Sharing out the kinetic energy in Be₂He₂H₂¹³⁺ as a piece of the face-centred cubic lattice

Nuclei 1–6, of charges 2, 1, 4, 4, 1, 2, are fixed at (0,0,1), (1,1,1), (2,1,0), (2,1,2), (3,1,1) and (4,2,1), in units of 0.6/√2. An electron in ℝ³, at distances r₁, …, r₆ from them, has H = −½Δ − 2/r₁ − 1/r₂ − 4/r₃ − 4/r₄ − 1/r₅ − 2/r₆ in atomic units. How well do fragments of fewer than 6 nuclei bound its ground energy E from below?

Bounds are rounded outwards (lower ones down, upper ones up). Gaps, and the percentages of them closed, come from the printed bounds.

The point group C₂h makes the sites within {1,6}, {2,5} and {3,4} equivalent. The distances are
site | to 1 | to 2 | to 3 | to 4 | to 5 | to 6
1 | 0 | 0.6 | 1.04 | 1.04 | 1.34 | 1.90
2 | 0.6 | 0 | 0.6 | 0.6 | 0.849 | 1.34
3 | 1.04 | 0.6 | 0 | 0.849 | 0.6 | 1.04

If H is an average of Hamiltonians with charges on fewer sites, E is at least the average of their ground energies, since H's ground state is a trial state for each of these fragments. If each fragment's weight is shared among its images under C₂h, it's enough to match the total charges 4 on {1,6}, 2 on {2,5} and 8 on {3,4}. Single atoms do best with charge 14 each and the weights 2/7, 1/7 and 4/7, which gives E ≥ −98. For more sites, a search with linear programs picks weights, and charges in steps of 1. Beyond pairs it skips some sets of sites, favouring the most spread out. Pairs are certified in spheroidal coordinates, larger fragments by Birman–Schwinger.

With nearest-neighbour pairs:
−½Δ − 12/r₁ − 2/r₂ (sites 0.6 apart) ≥ −75.34, weight 1/3
−½Δ − 2/r₂ − 12/r₃ (sites 0.6 apart) ≥ −75.34, weight 2/3
The charges add up: (1/3)(12) = 4 on {1,6}; (1/3)(2) + (2/3)(2) = 2 on {2,5}; (2/3)(12) = 8 on {3,4}. So E ≥ −(1/3)(75.34) − (2/3)(75.34) ≥ −75.34.

With all pairs:
−½Δ − 7/r₁ − 7/r₅ (sites 1.34 apart) ≥ −29.77, weight 2/7
−½Δ − 7/r₁ − 7/r₆ (sites 1.90 apart) ≥ −28.20, weight 1/7
−½Δ − 7/r₃ − 7/r₄ (sites 0.849 apart) ≥ −33.37, weight 4/7
The charges add up: (2/7)(7) + (1/7)(14) = 4 on {1,6}; (2/7)(7) = 2 on {2,5}; (4/7)(14) = 8 on {3,4}. So E ≥ −(2/7)(29.77) − (1/7)(28.20) − (4/7)(33.37) ≥ −31.61.

With triples:
−½Δ − 4/r₁ − 4/r₂ − 5/r₅ (sites 0.6, 1.34, 0.849 apart) ≥ −21.66, weight 2/29
−½Δ − 4/r₁ − 4/r₃ − 4/r₄ (sites 1.04, 1.04, 0.849 apart) ≥ −18.06, weight 7/29
−½Δ − 5/r₁ − 5/r₃ − 5/r₄ ≥ −24.61, weight 16/29
−½Δ − 5/r₂ − 4/r₃ − 5/r₅ (sites 0.6, 0.849, 0.6 apart) ≥ −27.87, weight 4/29
The charges add up: (2/29)(4) + (7/29)(4) + (16/29)(5) = 4 on {1,6}; (2/29)(9) + (4/29)(10) = 2 on {2,5}; (7/29)(8) + (16/29)(10) + (4/29)(4) = 8 on {3,4}. So E ≥ −(2/29)(21.66) − (7/29)(18.06) − (16/29)(24.61) − (4/29)(27.87) ≥ −23.28.

With quadruples:
−½Δ − 4/r₁ − 4/r₃ − 4/r₄ − 2/r₅ (sites 1.04, 1.04, 1.34, 0.849, 0.6, 0.6 apart) ≥ −21.66, weight 1
Its images average to H, so E ≥ −21.66.

All 6 nuclei together, with 12 Sturmian shells each, give −21.546 ≤ E ≤ −21.457 in 1.9 s. Gaps are measured from −21.457.
fragments | site sets tried | lower | gap/(−E) | previous gap closed | added time
atoms | 3 | −98 | 357% | – | –
nearest-neighbour pairs | 2 | −75.34 | 251% | 30% | 0.3 s
all pairs | 7 | −31.61 | 47% | 81% | 0.2 s
triples | 7 | −23.28 | 8.5% | 82% | 12 s
quadruples | 7 | −21.66 | 0.95% | 89% | 16 s
About 19% of the last gap is slack in the fragments' own floors, judging by uncertified energies.

By weight, the chosen pairs are 1.14 apart, against 0.936 over all 15 pairs. Searching again without one pair and its equivalents takes −31.61 to −39.27 for {3,4}, −31.90 for {1,5} and −31.80 for {1,6}. The pair bound lets each fragment choose its own state, with these uncertified moments:
state | ⟨−½Δ⟩ | ⟨1/r⟩ at 1,6 | ⟨1/r⟩ at 2,5 | ⟨1/r⟩ at 3,4
{1,5}, charges 7, 7 | 24.2 | 3.86 | 3.86 | –
{1,6}, charges 7, 7 | 24.5 | 3.76 | – | –
{3,4}, charges 7, 7 | 22.4 | – | – | 3.98
all 6 | 7.1 | 1.03 | 1.93 | 2.58
On average they pay 23.2 of kinetic energy for 54.8 of attraction, where the real state pays 7.1 for 28.6.

The nuclei repel by at least 89.24, so the −75.34 from nearest-neighbour pairs, unlike the atoms' bound, puts this geometry above −8, the energy of Be³⁺ and 5 distant bare nuclei.